Classical spins with Kitaev terms on the kagome lattice, with J₁ and K₁

The infinite kagome lattice consists of the integer points (x, y) with x and y not both even, with metric R² = x² + xy + y². Each site has a classical unit vector S in three dimensions, and each pair of class 1 has the energy J₁ S·S′ + K₁ S_γS′_γ. For the separation (x, y) from S to S′, n is the shortest integer vector along (x + y, −x, −y), and γ is the axis on which n vanishes.

class | R² | example | pairs per site
1 | 1 | (1,0) to (0,1) | 2

Bound the ground-state energy per site, E₀, for (J₁, K₁) = (1, 3), (5, −4), (−1, 1) and (1, 5).

Decimal bounds are rounded outwards (lower ones down, upper ones up). Gaps come from the printed bounds.

The Luttinger–Tisza method relaxes |S| = 1 on every site to ⟨|S|²⟩ = 1 on average. The energy is then a quadratic form in Fourier modes, so E₀ ≥ min λ(k), where λ is the lowest eigenvalue of Λ = ½ Σ M e^(ik·r), summed over the separations r from one sublattice to another, with M the matrix of a bond S·MS′. Here k·r = ux + vy, and the sublattices are those of (0,1), (1,0) and (1,1). The nonzero upper entries are
Λ(1x,2x) = J₁ cos(u−v) + K₁ cos(u−v)
Λ(1x,3x) = Λ(1y,3y) = J₁ cos u
Λ(1y,2y) = Λ(1z,2z) = J₁ cos(u−v)
Λ(1z,3z) = J₁ cos u + K₁ cos u
Λ(2x,3x) = Λ(2z,3z) = J₁ cos v
Λ(2y,3y) = J₁ cos v + K₁ cos v

Symmetric points of the zone, with some exact eigenvalues, are:
k₁ = (0°, 0°): −J₁ − K₁ (×3), and six more
k₂ = (90°, 0°): −J₁ − K₁, −J₁ (×2), 0 (×3), J₁ (×2), J₁ + K₁
k₃ = (−60°, 60°): (J₁ + K₁)/2 (×3), and six more

For (1, 3), the largest singular value of M is 4 in class 1, so term by term E₀ ≥ −2·4 = −8.
In floating point, λ = −4, −4, −2.2247 at the symmetric points. The least found is −4, at k₁ and k₂. A grid of N steps along each reciprocal period misses at most B(2π/N)²/8, where B sums bounds on Λ's second derivatives in those phases. With B = 5/2, the grids N = 8, 64, 4096 (refined only where needed, in interval arithmetic) each have the least λ = −4, and so prove E₀ ≥ −4.20, −4.0031, −4.0001, in 10 s.
Coplanar spins with periods (2,0), (0,2), pointing along [1,−1,0] at (1,0); [−1,0,1] at (0,1); [0,1,−1] at (1,1), have energies per site, coupling by coupling, of (−1, −3) and E = −4. So −4.0001 ≤ E₀ ≤ −4. Relative to the size of the upper bound, the gaps were 100% (terms) and 0.0025% (Luttinger–Tisza, all from the grid and rounding).

For (5, −4), the largest singular value of M is 5 in class 1, so term by term E₀ ≥ −2·5 = −10.
Here λ = −6.5887, −5, −3.7944 at the symmetric points. The least found is −6.5887, at k₁. With B = 5, the grids N = 8, 64, 8192 each have the least λ = −6.5887, and so prove E₀ ≥ −6.98, −6.5948, −6.5888.
Noncoplanar spins with periods (2,0), (0,2), pointing along [−964,−964,−1463] at (1,0); [−964,1463,964] at (0,1); [1463,−964,964] at (1,1), have energies (−4.7296, −1.8591) and E ≤ −6.5887. So −6.5888 ≤ E₀ ≤ −6.5887. The gaps were 52% (terms) and 0.0015% (Luttinger–Tisza, all from the grid and rounding).

For (−1, 1), the largest singular value of M is 1 in class 1, so term by term E₀ ≥ −2·1 = −2.
Here λ = −1.4142, −1, −0.7071 at the symmetric points. The least found is −1.4142, at k₁. With B = 1, the grids N = 8, 64, 8192 each have the least λ = −1.4142, and so prove E₀ ≥ −1.492, −1.4155, −1.4143.
Noncoplanar spins with periods (2,0), (0,2), pointing along [500,−500,−707] at (1,0); [500,−707,−500] at (0,1); [707,−500,−500] at (1,1), have energies (−1.9143, 0.5001) and E ≤ −1.4142. So −1.4143 ≤ E₀ ≤ −1.4142. The gaps were 41% (terms) and 0.0071% (Luttinger–Tisza, all from the grid and rounding).

For (1, 5), the largest singular value of M is 6 in class 1, so term by term E₀ ≥ −2·6 = −12.
Here λ = −6, −6, −3.1583 at the symmetric points. The least found is −6, at k₁ and k₂. With B = 7/2, the grids N = 8, 64, 4096 each have the least λ = −6, and so prove E₀ ≥ −6.27, −6.0043, −6.0001, in 10 s.
Coplanar spins with periods (2,0), (0,2), pointing along [−1,−1,0] at (1,0); [1,0,1] at (0,1); [0,1,−1] at (1,1), have energies (−1, −5) and E = −6. So −6.0001 ≤ E₀ ≤ −6. The gaps were 100% (terms) and 0.0017% (Luttinger–Tisza, all from the grid and rounding).